Exactly solvable pieces for the spin-1/2 Heisenberg model on a modulated simple cubic lattice, J = (−2/3, 1/3, 1, 1/3)

Spins 1/2 sit on an infinite simple cubic lattice with a periodic pattern of couplings. Its 3D cell has four sites (A1, A2, B1, B2), and A2(−1,0,0) is A2 shifted by (−1,0,0) cells. Each cell's twelve bonds form four symmetry classes:
class 1, J₁ = −2/3: A1–A2, A1–A2(−1,0,0) (making chains)
class 2, J₂ = 1/3: A1–B2(0,0,1), A1–B2(−1,0,1), A2–B1(0,−1,0), A2–B1(1,−1,0) (making chains)
class 3, J₃ = 1: B1–B2, B1–B2(−1,0,0) (making chains)
class 4, J₄ = 1/3: A1–B1, A1–B1(0,−1,1), A2–B2, A2–B2(0,−1,1) (making chains)
H = Σ J Sᵢ·Sⱼ counts each bond once, with ħ = 1. Bound the ground-state energy per site, e.

Decimal bounds are rounded outwards (lower ones down, upper ones up). Gaps and percentages come from the printed numbers.

Let cₖ be the mean of ⟨S·S⟩ over class k. The classes have 1/2, 1, 1/2 and 1 bonds per site, so e = −(1/3)c₁ + (1/3)c₂ + (1/2)c₃ + (1/3)c₄. An operator inequality on a small piece, averaged over its symmetry copies, constrains c₁, c₂, c₃ and c₄ in any state. Minimizing e under such constraints gives a lower bound. A piece's sites are numbered as listed, and a sum of spins shares its letter with its quantum number.

Single bonds allow −3/4 ≤ c₁, c₂, c₃, c₄ ≤ 1/4, so e ≥ −23/24, with the optimum c = (1/4, −3/4, −3/4, −3/4).

Stars.
(a) On the four-arm star {B1, A1, B2, B2(−1,0,0), A1(0,1,−1)}, K = S₂+S₃+S₄+S₅ and T = S₁+K give S₁·K = (1/2)T(T+1) − (1/2)K(K+1) − 3/8, with minimum −3/2 at (K, T) = (2, 3/2) (next −1 at (1, 1/2), then 0 at (0, 1/2)). Its bonds 1–3, 1–4 (class 3) and 1–2, 1–5 (class 4) give 2c₃ + 2c₄ ≥ −3/2, which the last optimum's −3 violates.
(b) The four-arm star {B1, B2, A2(0,1,0), B2(−1,0,0), A2(−1,1,0)} has the levels of (a). Its bonds 1–3, 1–5 (class 2) and 1–2, 1–4 (class 3) give 2c₂ + 2c₃ ≥ −3/2, which the last optimum's −3 violates.
(c) On the six-arm star {B1, A1, B2, A2(0,1,0), B2(−1,0,0), A1(0,1,−1), A2(−1,1,0)}, K = S₂+…+S₇ and T = S₁+K give S₁·K = (1/2)T(T+1) − (1/2)K(K+1) − 3/8, with minimum −2 at (K, T) = (3, 5/2) (next −3/2 at (2, 3/2), then −1 at (1, 1/2)). Its bonds 1–4, 1–7 (class 2), 1–3, 1–5 (class 3) and 1–2, 1–6 (class 4) give 2c₂ + 2c₃ + 2c₄ ≥ −2, which the last optimum's −9/2 violates.
By c₁ ≤ 1/4, (a), (b) and (c), e = (1/3)(−c₁) + (1/12)(2c₃ + 2c₄) + (1/12)(2c₂ + 2c₃) + (1/12)(2c₂ + 2c₃ + 2c₄) ≥ −1/12 − 1/8 − 1/8 − 1/6 = −1/2, now at c = (1/4, −1/4, −1/2, −1/4).

Complete multipartite pieces.
(d) On the square {A1, A2(0,1,0), B1, B2(0,0,1)} (opposite corners first), K = S₁+S₂, L = S₃+S₄ and T = K+L give K·L = (1/2)T(T+1) − (1/2)L(L+1) − (1/2)K(K+1), with minimum −2 at (K, L, T) = (1, 1, 0) (next −1 at (1, 1, 1)). Its bonds 1–4, 2–3 (class 2) and 1–3, 2–4 (class 4) give 2c₂ + 2c₄ ≥ −2, which the last optimum's −1 satisfies.
They gain nothing, as c = (1/4, −1/4, −1/2, −1/4) still satisfies all 4 inequalities kept for these pieces. The others aren't listed here.

Trial states give upper bounds.
Point the spins in a plane, with A1 at 0°, A2 at 30°, B1 at 105°, B2 at 270°, and turn them by 0°, 255° and 270° per cell along the three axes. Then c₁ = (1/4)cos 30°, c₂ = (1/4)cos 180°, c₃ = (1/4)cos 165° and c₄ = (1/8)cos 105° + (1/8)cos 120°, so e ≤ −0.3078.
Put B2 down and A1, A2 and B1 up, reversing with each step along the second axis. Then 0 of 2, 4 of 4, 2 of 2 and 2 of 4 bonds are antiparallel, so c = (1/4, −1/4, −1/4, 0) and e ≤ −7/24 < −0.2916.
On each antiparallel bond of class 3, with i up and j down, now apply exp(−2iθ SˣᵢSʸⱼ), and write s = sin θ, u = cos θ. These gates commute, and a partner of spin S shortens a site's mean spin by u^(2S). Summing 2S over a site's partners gives m = 0 (A1, A2) and 2 (B1, B2). With g = uᵐ⁻¹, a gated bond's ⟨S·S⟩ is multiplied by gᵢgⱼ + s(gᵢ + gⱼ), and any other's by u^(2S) for each partner that its ends don't share:
  c₁ = 1/4
  c₂ = −(1/4)u²
  c₃ = −(1/4)u² − (1/2)su
  c₄ = 0
At s = 0.42, c ≈ (0.25, −0.2059, −0.3965, 0) and e ≤ −0.3502.

Each row keeps the pieces above it, except in the last column. Gaps run from the exact fractions above to the −0.3502 of the gated state, relative to its magnitude.
pieces added | inequalities kept for these pieces (the strongest for each left side) | e ≥ | gap | e ≥ from these and single bonds
single bonds | 8 | −0.9584 | 174% | −0.9584
stars | 27 | −0.5000 | 43% | −0.5000
complete multipartite pieces | 4 | −0.5000 | 43% | −0.7917
The last column also rests on:
  for complete multipartite pieces, e = (1/3)(−c₁) + (1/2)c₃ + (1/6)(2c₂ + 2c₄) ≥ −1/12 − 3/8 − 1/3 = −19/24
Of the inequalities kept in all rows together, 27 aren't printed above, as no bound in the table needs them.

So −0.5000 ≤ e ≤ −0.3502. The gated state leaves slack 0 in c₁ ≤ 1/4, 0.7070 in (a), 0.2952 in (b) and 0.7952 in (c). Multiplied by 1/3, 1/12, 1/12 and 1/12, that is 0%, 39%, 16% and 44% of the gap of 0.1498 (99% in all, owing to rounding). With e ≤ −0.3502, the inequalities above force c₁ ≥ −0.200; c₃ ≤ 0.133.

Varying J₂ alone also uses:
  2c₂ ≥ −1, from equal weights on the two-arm star {A1, B2(0,0,1), B2(−1,0,1)}
  2c₃ + c₄ ≥ −5/4, from equal weights on the three-arm star {B1, A1, B2, B2(−1,0,0)}
The bound is then a broken line:
J₂ | optimal c | e ≥
0 to 1/2 | (1/4, −1/4, −1/2, −1/4) | −5/12 − (1/4)J₂
1/2 to 2 | (1/4, −1/2, −1/4, −1/4) | −7/24 − (1/2)J₂